Solvable potentials from below for a linear-plus-quadratic potential in three dimensions

(a) A particle in three dimensions has H = −∇² + V with V = 4r² + r/4 (ħ²/2m = 1). E₀ < E₁ < … are its levels among radial states. Bound the first levels from below, each by its own solvable potential, and enclose the spacing E₁ − E₀.
(b) E₀ < E₁ < … are its levels with angular momentum ℓ = 1. The rest is as in (a).

Bounds are rounded outwards (lower ones down, upper ones up). Percentages and bounds on E₁ − E₀ come from the rounded numbers as printed.

(a) Here ∇²ψ = ψ″ + 2ψ′/r, with weight r².

By the min–max principle, V ≥ V₀ + C everywhere puts each level at least C above the matching level of V₀. The best V₀ can differ for each n.

Level n = 0. The isotonic potential V₀ = 4r² − 74/(5625r²) has levels eₙ = 2(4n + 223/75). Since
  r²(V − V₀ − 1/6) = r³/4 − r²/6 + 74/5625 = (r − 2/5)²(r/4 + 13/840) + (1/56)(r − 58/75)² ≥ 0
min–max gives E₀ ≥ 446/75 + 1/6 = 917/150.

Level n = 1. The isotonic potential V₀ = 4r² − 49/(2500r²) has levels eₙ = 2(4n + 74/25). Since
  r²(V − V₀ − 3/16) = r³/4 − 3r²/16 + 49/2500 = (r − 1/2)²(r/4 + 1/16) + 159/40000 ≥ 0
min–max gives E₁ ≥ 348/25 + 3/16 = 5643/400.

Level n = 2. With the same comparison to V₀ = 4r² − 49/(2500r²), min–max gives E₂ ≥ 548/25 + 3/16 = 8843/400.

Upper bounds. The eigenvalues of H on any two-dimensional subspace, its Ritz values, lie above E₀ and E₁ in turn. Take φ = r e^(−3r) and the orthogonal χ = (r − 5/6)φ. Matrix elements are taken as (g, Hh) = ∫(g′h′ + Vgh). Averaging over the normalized φ², ⟨rⁿ⁺¹⟩/⟨rⁿ⟩ = (n + 5)/6, so ⟨1/r²⟩ = 3, ⟨1/r⟩ = 3/2, ⟨r⟩ = 5/6, ⟨r²⟩ = 5/6, ⟨r³⟩ = 35/36 and ⟨r⁴⟩ = 35/27. Then
  (φ, Hφ) = ⟨4r² + r/4 + 9 − 6/r + 1/r²⟩ = 10/3 + 5/24 + 9 − 9 + 3 = 157/24
  (φ, Hχ) = ⟨4r³ − 37r²/12 + 211r/24 − 33/2 + 7/r − 5/(6r²)⟩ = 35/9 − 185/72 + 1055/144 − 33/2 + 21/2 − 5/2 = 7/48
  (χ, Hχ) = ⟨4r⁴ − 77r³/12 + 409r²/36 − 3863r/144 + 101/4 − 15/(2r) + 25/(36r²)⟩ = 140/27 − 2695/432 + 2045/216 − 19315/864 + 101/4 − 45/4 + 25/12 = 617/288
  ‖χ‖² = ⟨r² − 5r/3 + 25/36⟩ = 5/6 − 25/18 + 25/36 = 5/36
The Ritz values solve (E − 157/24)(E − 617/40) = 49/320, so E₀ ≤ 659/60 − √((533/120)² + 49/320) < 6.53 and E₁ ≤ 659/60 + √((533/120)² + 49/320) < 15.45.

So 6.11 ≤ E₀ ≤ 6.53 and 14.10 ≤ E₁ ≤ 15.45, which gives 7.57 ≤ E₁ − E₀ ≤ 9.34. Numerically (not certified) the levels are 6.199, 14.298 and 22.373, so the lower bounds 6.11, 14.10 and 22.10 miss by 1.1%, 2.4% and 3.4% of the first spacing.

(b) Writing ψ = rYf(r), with Y a spherical harmonic, makes f a radial function in 5 dimensions, with ∇²f = f″ + 4f′/r and weight r⁴.

Level n = 0. The isotonic potential V₀ = 4r² − 119/(1600r²) has levels eₙ = 2(4n + 99/20). Since
  r²(V − V₀ − 5/16) = r³/4 − 5r²/16 + 119/1600 = (r − 5/6)²(r/4 + 5/48) + 11/5400 ≥ 0
min–max gives E₀ ≥ 99/10 + 5/16 = 817/80.

Level n = 1. The isotonic potential V₀ = 4r² − 59/(400r²) has levels eₙ = 2(4n + 49/10). Since
  r²(V − V₀ − 39/100) = r³/4 − 39r²/100 + 59/400 = (r − 1)²(r/4 + 2/25) + (3/100)(r − 3/2)² ≥ 0
min–max gives E₁ ≥ 89/5 + 39/100 = 1819/100.

Level n = 2. The isotonic potential V₀ = 4r² − 59/(400r²) has levels eₙ = 2(4n + 49/10). Since
  r²(V − V₀ − 3/8) = r³/4 − 3r²/8 + 59/400 = (r − 1)²(r/4 + 1/8) + 9/400 ≥ 0
min–max gives E₂ ≥ 129/5 + 3/8 = 1047/40.

Upper bounds. Take φ = r² e^(−4r) and the orthogonal χ = (r − 9/8)φ. Averaging over the normalized φ², ⟨rⁿ⁺¹⟩/⟨rⁿ⟩ = (n + 9)/8, so ⟨1/r²⟩ = 8/7, ⟨1/r⟩ = 1, ⟨r⟩ = 9/8, ⟨r²⟩ = 45/32, ⟨r³⟩ = 495/256 and ⟨r⁴⟩ = 1485/512. Then
  (φ, Hφ) = ⟨4r² + r/4 + 16 − 16/r + 4/r²⟩ = 45/8 + 9/32 + 16 − 16 + 32/7 = 2347/224
  (φ, Hχ) = ⟨4r³ − 17r²/4 + 503r/32 − 38 + 24/r − 9/(2r²)⟩ = 495/64 − 765/128 + 4527/256 − 38 + 24 − 36/7 = 535/1792
  (χ, Hχ) = ⟨4r⁴ − 35r³/4 + 41r²/2 − 15279r/256 + 297/4 − 135/(4r) + 81/(16r²)⟩ = 1485/128 − 17325/1024 + 1845/64 − 137511/2048 + 297/4 − 135/4 + 81/14 = 38025/14336
  ‖χ‖² = ⟨r² − 9r/4 + 81/64⟩ = 45/32 − 81/32 + 81/64 = 9/64
The Ritz values solve (E − 2347/224)(E − 4225/224) = 286225/451584, so E₀ ≤ 1643/112 − √((939/224)² + 286225/451584) < 10.41 and E₁ ≤ 1643/112 + √((939/224)² + 286225/451584) < 18.94.

So 10.21 ≤ E₀ ≤ 10.41 and 18.19 ≤ E₁ ≤ 18.94, which gives 7.78 ≤ E₁ − E₀ ≤ 8.73. Numerically (not certified) the levels are 10.265, 18.345 and 26.411, so the lower bounds 10.21, 18.19 and 26.17 miss by 0.68%, 1.9% and 3.0% of the first spacing.